11 repelling beads joined by 10 springs into a tree

Classical beads a to k move in a plane. Each of the springs ab, bc, bk, cd, cf, cg, ch, ci, cj, de has the energy r²/2, and each of the 55 pairs of beads adds 1/r, r being their distance. Springs can cross. Enclose the lowest energy E₀.

Bounds are rounded outwards (lower ones down, upper ones up), the best c down, and energies in other dimensions up. Unless stated otherwise, gaps come from the printed bounds.

For any w > 0, 1/r ≥ m(w) − wr²/2 with m = (3/2)w^(1/3), and equality at w = 1/r³. Giving each pair a weight w leaves Σ m(w) plus a quadratic form in the positions, with the matrix Ω = L − L(w), where L is the springs' graph Laplacian and L(w) that of the weights. So Ω ⪰ 0 proves E₀ ≥ Σ m(w).

Equal weights. The degrees are 1, 3, 7, 2, 1, 1, 1, 1, 1, 1, 1, and det(λ − L) = λ(λ − 1)⁵(λ⁵ − 15λ⁴ + 70λ³ − 122λ² + 67λ − 11). Its lowest nonzero root, 0.3105, must cover the eigenvalue 11w of L(w), so w = 0.02822 (rounded down) and E₀ ≥ 25.11.

Paths. There are 10, 25, 18, 2 pairs at graph distances D = 1, 2, 3, 4. Try w = c/D³. By Cauchy–Schwarz a pair's r² is at most D times the sum of r² along a shortest path, so it loads each spring there by c/D², shared equally among such paths. The loads, divided by c, are
bc: 1 + 8/4 + 13/9 + 2/16 = 4.5694
cd: 1 + 7/4 + 8/9 + 2/16 = 3.7639
cf cg ch ci cj: 1 + 6/4 + 3/9 = 2.8333
ab bk: 1 + 2/4 + 6/9 + 1/16 = 2.2292
de: 1 + 1/4 + 6/9 + 2/16 = 2.0417
Loads up to 1 keep Ω ⪰ 0, so c ≈ 0.2188. The unrounded c gives m ≈ 0.9039, 0.4520, 0.3013, 0.2260 and E₀ ≥ 26.21. Testing Ω directly allows c = 0.3437, for 30.47.

Free weights. E is convex in the Gram matrix of the beads, so its minimum in 10 dimensions is easy to find, and its unrounded distances give the best w, here rounded down.
pairs | D | r | w | m | r in 2D
ab bk | 1 | 1.295 | 0.46 | 1.1579 | 1.31
bc | 1 | 2.001 | 0.124 | 0.7480 | 2.24
cd | 1 | 1.766 | 0.181 | 0.8485 | 1.97
cf cg ch ci cj | 1 | 1.449 | 0.328 | 1.0345 | 1.26–1.62
de | 1 | 1.242 | 0.521 | 1.2070 | 1.26
ac ck | 2 | 3.086 | 0.034 | 0.4859 | 3.35–3.36
ak | 2 | 1.737 | 0.19 | 0.8623 | 1.67
bd | 2 | 3.217 | 0.03 | 0.4661 | 4.14
bf bg bh bi bj | 2 | 2.688 | 0.0514 | 0.5577 | 1.71–3.48
ce | 2 | 3.008 | 0.0367 | 0.4985 | 3.23
df dg dh di dj | 2 | 2.425 | 0.0701 | 0.6185 | 1.49–3.14
fg fh fi fj gh gi gj hi hj ij | 2 | 2.177 | 0.0969 | 0.6890 | 1.27–2.94
ad dk | 3 | 4.178 | 0.0137 | 0.3589 | 5.09–5.32
af ag ah ai aj fk gk hk ik jk | 3 | 3.644 | 0.0206 | 0.4112 | 2.43–4.67
be | 3 | 4.323 | 0.0123 | 0.3463 | 5.38
ef eg eh ei ej | 3 | 3.499 | 0.0233 | 0.4284 | 2.55–4.39
ae ek | 4 | 5.193 | 0.00714 | 0.2888 | 6.27–6.58
Ω has the diagonal 0.192, 1.657, 4.95, 0.89, 0.299, 0.098, 0.098, 0.098, 0.098, 0.098, 0.192, and exact elimination finds only the positive pivots 0.192, 0.139, 0.569, 0.519, 0.0006, 0.001, 0.001, 0.001, 0.001, 0.0007. So E₀ ≥ 33.75. Weights of 14 digits (0.01 s) give 33.77, and with the best of 150 descents in 2D,
33.77 ≤ E₀ ≤ 35.54.

Relative to the upper bound, the gap is 29% with equal weights, 26% with paths, 14% with the best c and 5.0% with free weights. The relaxed optimum spans 7 dimensions (numerically), with Σx² = 24.9, 7.62, 2.37, 2.37, 2.37, 2.37, 1.51 along its principal axes. The trial has Σx² = 41.1, 9.26. Of the gap, from unrounded values, 0.4% is the quadratic form Ω, and the tangents lose 99.6%, led by the rows of fg (38.7%), df (17.5%) and bf (14.0%). The best energies found in 1D (44.84) and in 3D (34.30) obey the same bound.